Limits on short-range order in an alloy on the star lattice

The infinite star lattice has sites (0,−5), (−5,0), (5,0), (3,1), (1,3), (0,5), repeated with periods (4,4) and (−4,8), with metric R² = x² + xy + y². A fraction θ of the sites hold solute atoms (n = 1), and the rest host atoms (n = 0). Each symmetry class of pairs has a mean P = ⟨nᵢnⱼ⟩ and a Warren–Cowley parameter α = (P − θ²)/(θ − θ²).

class | R² | example | pairs per site
1 | 3 | (5,0) to (3,1) | 1
2 | 4 | (3,1) to (1,3) | 1/2
4 | 25 | (5,0) to (0,5) | 1
5 | 27 | (7,0) to (1,3) | 1

Bound α₅ from both sides, over all arrangements with (θ, α₁, α₂, α₄) = (1/6, 0, −0.2, 0.6), (1/2, 0.05, −0.6, −0.9), (1/2, −0.3, 0.8, 0.7), (1/3, −0.4, 0.6, 0.5) or (1/2, −0.25, −0.1, 0.75).

An inequality that holds in every state of a small cluster can be averaged over all the cluster's symmetry images. That makes it a linear constraint on the moments (θ, P₁, P₂, P₄, P₅) in any configuration, periodic or not. Below, a, b, c, … are the values on a cluster's sites, in order, and brackets give the classes of their pairs. Coexisting domains of periodic structures attain any weighted mean of their moments.

For (1/6, 0, −0.2, 0.6), P = (1 + 5α)/36.
Trivially P₁ ≥ 0, so α₁ ≥ −1/5. Let I be the pure host, with moments (0, 0, 0, 0, 0). Let II be solute atoms only where y ≡ 0 mod 2 (6-site cell), with moments (1/3, 0, 1/3, 0, 0). The mixture (1/2) I + (1/2) II attains it.
On the pair a (5,0), b (3,1) [in class 1], L₁ = ⟨a(1−b)⟩ = θ − P₁ ≥ 0.
P₁ = θ − L₁ ≤ 1/6, so α₁ ≤ 1. Let III be the pure solute, with moments (1, 1, 1, 1, 1). The mixture (5/6) I + (1/6) III attains it.

Now fix α₁ = 0, so that P₁ = 1/36.
Trivially P₂ ≥ 0, so α₂ ≥ −1/5. Let IV be solute atoms only where y ≡ 1 mod 4 (6-site cell), with moments (1/3, 0, 0, 1/6, 0). Let V be solute atoms only at (−4,−9), (−3,−8), (0,−5), (1,−4), (−1,−3), (−8,−1), (9,−1), (−7,0), (7,0), (−9,1), (8,1), (15,1), (1,3), (−1,4), (0,5), (5,7), (3,8), (4,9), with periods (−8,16), (20,8) (48-site cell), with moments (3/8, 3/8, 0, 0, 1/6). The mixture (55/108) I + (5/12) IV + (2/27) V attains it.
On (3,1), (1,3) [in class 2], L₂ = ⟨b(1−a)⟩ = θ − P₂ ≥ 0.
P₂ = θ − L₂ ≤ 1/6, so α₂ ≤ 1. Let VI be host atoms only where y ≡ 0 mod 2 (6-site cell), with moments (2/3, 1/3, 2/3, 1/3, 1/3). The mixture (7/12) I + (1/3) II + (1/12) VI attains it.

Now fix α₂ = −0.2, so that P₁ = 1/36 and P₂ = 0.
Trivially P₄ ≥ 0, so α₄ ≥ −1/5. Let VII be solute atoms only where 11x + 4y ≡ 1, 5, 8, 28, 29, 31, 35, 37, 52, 59 mod 60 (30-site cell), with moments (1/3, 0, 0, 0, 2/15). The mixture (55/108) I + (5/12) VII + (2/27) V attains it.
On (5,0), (0,5) [in class 4], L₃ = ⟨b(1−a)⟩ = θ − P₄ ≥ 0.
P₄ = θ − L₃ ≤ 1/6, so α₄ ≤ 1. Let VIII be solute atoms only at (−1,−3), (4,−3), (7,0), (−4,3), (1,3), (1,8), with periods (8,8), (−8,16) (24-site cell), with moments (1/4, 0, 0, 1/4, 1/4). Let IX be solute atoms only where x − y ≡ 1, 11, 14, 16 mod 18 (18-site cell), with moments (1/3, 1/9, 0, 1/3, 1/9). The mixture (5/12) I + (1/3) VIII + (1/4) IX attains it.

Now fix α₄ = 0.6, so that P₁ = 1/36, P₂ = 0 and P₄ = 1/9.
Trivially P₅ ≥ 0, so α₅ ≥ −1/5. Let X be solute atoms only at (1,−9), (0,−5), (−17,0), (−5,0), (−21,1), (−9,1), (1,3), (0,7), with periods (4,4), (24,−24) (24-site cell), with moments (1/3, 1/12, 0, 1/4, 0). The mixture (1/2) I + (1/6) IV + (1/3) X attains it.
On (7,0), (1,3) [in class 5], L₄ = ⟨b(1−a)⟩ = θ − P₅ ≥ 0.
P₅ = θ − L₄ ≤ 1/6, so α₅ ≤ 1. Let XI be solute atoms only where x − y ≡ 7, 22 mod 24 (12-site cell), with moments (1/4, 1/12, 0, 0, 1/4). Let XII be solute atoms only where x − y ≡ 2 mod 3 (6-site cell), with moments (1/2, 1/2, 0, 0, 1/2). The mixture (13/36) I + (4/9) VIII + (1/6) XI + (1/36) XII attains it. These bounds on α₅ span 100% of a lone pair's range, −1/5 to 1.

For (1/2, 0.05, −0.6, −0.9), P = (1 + α)/4, so P₁ = 21/80, P₂ = 1/10 and P₄ = 1/40.
On the equilateral triangle a (4,−3), b (7,0), c (1,3) [all pairs in class 5], the integer N = a+b+c has ⟨N⟩ = 3θ and ⟨N²⟩ = 3θ + 6P₅, so (N−1)(N−2) ≥ 0 gives L₅ = 1 − 3θ + 3P₅ ≥ 0.
P₅ = (3θ + L₅ − 1)/3 ≥ 1/6, so α₅ ≥ −1/3. Let XIII be solute atoms only at (3,−4), (−1,−3), (4,−1), (5,0), (−4,1), (1,3), (−3,4), (7,5), (0,7), with periods (12,0), (0,12) (18-site cell), with moments (1/2, 1/6, 0, 0, 1/6). Let XIV be solute atoms only at (−4,−9), (−3,−8), (−1,−8), (−5,−7), (5,−5), (1,−4), (3,−4), (4,−3), (−3,−1), (9,−1), (−7,0), (−5,0), (−9,1), (8,1), (1,3), (8,3), (−1,4), (0,5), (7,5), (0,7), (4,9), (4,11), (5,12), (3,13), with periods (12,−12), (16,16) (48-site cell), with moments (1/2, 1/3, 1/4, 0, 1/6). Let XV be solute atoms only where x − y ≡ 2, 5, 17, 19, 31, 34, 38, 46 mod 48 (24-site cell), with moments (1/2, 1/3, 1/3, 0, 1/6). Let XVI be solute atoms only where x + y ≡ 0, 1, 7 mod 8 (12-site cell), with moments (1/2, 1/2, 1/6, 1/6, 1/6). The mixture (23/40) XIII + (1/5) XIV + (3/40) XV + (3/20) XVI attains it.
On a (1,3), b (7,0), c (5,0), d (0,5) [da in class 1; bc in 2; cd in 4; ab in 5], one of a = b, b ≠ c, c ≠ d, d ≠ a must fail. Their failure rates obey (2θ − 2P₅) + (1 − 2θ + 2P₂) + (1 − 2θ + 2P₄) + (1 − 2θ + 2P₁) ≥ 1, or L₆ = 1 − 2θ + P₁ + P₂ + P₄ − P₅ ≥ 0.
P₅ = 1 − 2θ + P₁ + P₂ + P₄ − L₆ ≤ 31/80, so α₅ ≤ 11/20. Let XVII be solute atoms only where 7x + y ≡ 1, 2, 3, 5, 9, 10, 18, 19, 23 mod 24 (36-site cell), with moments (1/2, 1/6, 1/9, 1/9, 7/18). Let XVIII be solute atoms only where x − y ≡ 1, 2, 3 mod 8 (12-site cell), with moments (1/2, 1/6, 1/3, 0, 1/2). The mixture (21/80) XIII + (9/40) XVII + (9/40) XVIII + (23/80) XII attains it. These bounds on α₅ span 44% of a lone pair's range, −1 to 1.

For (1/2, −0.3, 0.8, 0.7), P = (1 + α)/4, so P₁ = 7/40, P₂ = 9/20 and P₄ = 17/40.
P₅ = (3θ + L₅ − 1)/3 ≥ 1/6, so α₅ ≥ −1/3. Let XIX be solute atoms only where x ≡ 0, 5, 7 mod 12 (18-site cell), with moments (1/3, 0, 1/3, 1/3, 0). Let XX be solute atoms only where y ≡ 0, 1, 11 mod 12 (18-site cell), with moments (1/3, 1/3, 1/9, 1/9, 0). Let XXI be host atoms only where x ≡ 0, 5, 7 mod 12 (18-site cell), with moments (2/3, 1/3, 2/3, 2/3, 1/3). The mixture (3/40) II + (16/45) XIX + (1/40) XX + (4/45) XIII + (41/90) XXI attains it.
On a (5,0), b (7,0), c (1,3), d (3,1) [da in 1; ab, cd in 2; bc in 5], one of a = b, b = c, c = d, d ≠ a must fail. Their failure rates obey 2(2θ − 2P₂) + (2θ − 2P₅) + (1 − 2θ + 2P₁) ≥ 1, or L₇ = 2θ + P₁ − 2P₂ − P₅ ≥ 0.
P₅ = 2θ + P₁ − 2P₂ − L₇ ≤ 11/40, so α₅ ≤ 1/10. Let XXII be solute atoms only at (4,−13), (−1,−8), (9,−8), (−1,−3), (4,−3), (11,−3), (−8,−1), (−3,−1), (5,0), (7,0), (3,1), (8,1), (1,3), (8,3), (−13,4), (−3,4), (0,5), (7,5), (0,7), (5,7), (1,8), (3,8), (−8,9), (−3,11), with periods (12,12), (−12,24) (54-site cell), with moments (4/9, 1/9, 1/3, 1/3, 1/3). The mixture (21/80) XIX + (27/80) XXII + (3/40) XVIII + (3/10) XXI + (1/40) III attains it. These bounds on α₅ span 22% of a lone pair's range, −1 to 1.

For (1/3, −0.4, 0.6, 0.5), P = (1 + 2α)/9, so P₁ = 1/45, P₂ = 11/45 and P₄ = 2/9.
Trivially P₅ ≥ 0, so α₅ ≥ −1/2. The mixture (2/9) IV + (8/45) II + (8/15) XIX + (1/15) XX attains it.
On a (4,−1), b (5,0), c (7,0), d (3,1), e (1,3), add these lines, whose means follow the arrows:
  3(c + e) → 6θ
  2(ab + ad + bd) → 6P₁
  −3(bc + de) → −6P₂
  −4ce → −4P₅
  be + cd − (ac + ae) → 0, in a further class 3, with R² = 13
Over 2⁵ states the least sum is 0, so L₈ = 3θ + 3P₁ − 3P₂ − 2P₅ ≥ 0.
P₅ = (3θ + 3P₁ − 3P₂ − L₈)/2 ≤ 1/6, so α₅ ≤ 1/4. Let XXIII be solute atoms only where y ≡ 0 mod 3 (18-site cell), with moments (1/3, 0, 1/9, 1/9, 1/3). The mixture (1/15) I + (3/10) XXIII + (7/15) XIX + (1/10) XXII + (1/15) XVIII attains it. These bounds on α₅ span 50% of a lone pair's range, −1/2 to 1.

For (1/2, −0.25, −0.1, 0.75), P = (1 + α)/4, so P₁ = 3/16, P₂ = 9/40 and P₄ = 7/16.
P₅ = (3θ + L₅ − 1)/3 ≥ 1/6, so α₅ ≥ −1/3. Let XXIV be solute atoms only where x − y ≡ 4, 5 mod 6 (6-site cell), with moments (1/2, 1/6, 0, 1/3, 1/6). Let XXV be solute atoms only where y ≡ 0, 1, 5, 7, 11, 12 mod 16 (24-site cell), with moments (1/2, 1/6, 1/3, 1/2, 1/6). Let XXVI be host atoms only where x + y ≡ 0, 1 mod 5 (30-site cell), with moments (3/5, 1/3, 1/3, 3/5, 4/15). The mixture (57/1120) XX + (43/140) XXIV + (159/280) XXV + (13/224) XXVI + (9/560) XXI attains it.
On a (5,0), b (7,0), c (3,1), d (8,1), e (1,3), f (8,3), g (0,5), k (0,7), add:
  2(f + k) + a + b + c + e → 8θ
  2ac + bd + eg → 4P₁
  −(ab + ce + df + gk) → −4P₂
  −(ag + cd) → −2P₄
  −2(af + be + ck) → −6P₅
  dg − fk → 0, in a further class 8′, with R² = 48
Over 2⁸ states the least sum is 0, so L₉ = 4θ + 2P₁ − 2P₂ − P₄ − 3P₅ ≥ 0.
P₅ = (4θ + 2P₁ − 2P₂ − P₄ − L₉)/3 ≤ 119/240, so α₅ ≤ 59/60. Let XXVII be solute atoms only where x + y ≡ 0, 3, 5 mod 8 (12-site cell), with moments (1/2, 1/6, 1/6, 1/2, 1/2). Let XXVIII be solute atoms only where y ≡ 0, 1, 3, 4, 7, 13 mod 16 (24-site cell), with moments (1/2, 1/6, 1/3, 1/6, 1/2). The mixture (7/240) I + (3/80) XXII + (29/40) XXVII + (7/40) XXVIII + (1/30) III attains it. These bounds on α₅ span 66% of a lone pair's range, −1 to 1.

The searches whose results were kept took 0.2 s, with candidate clusters and inequalities already listed.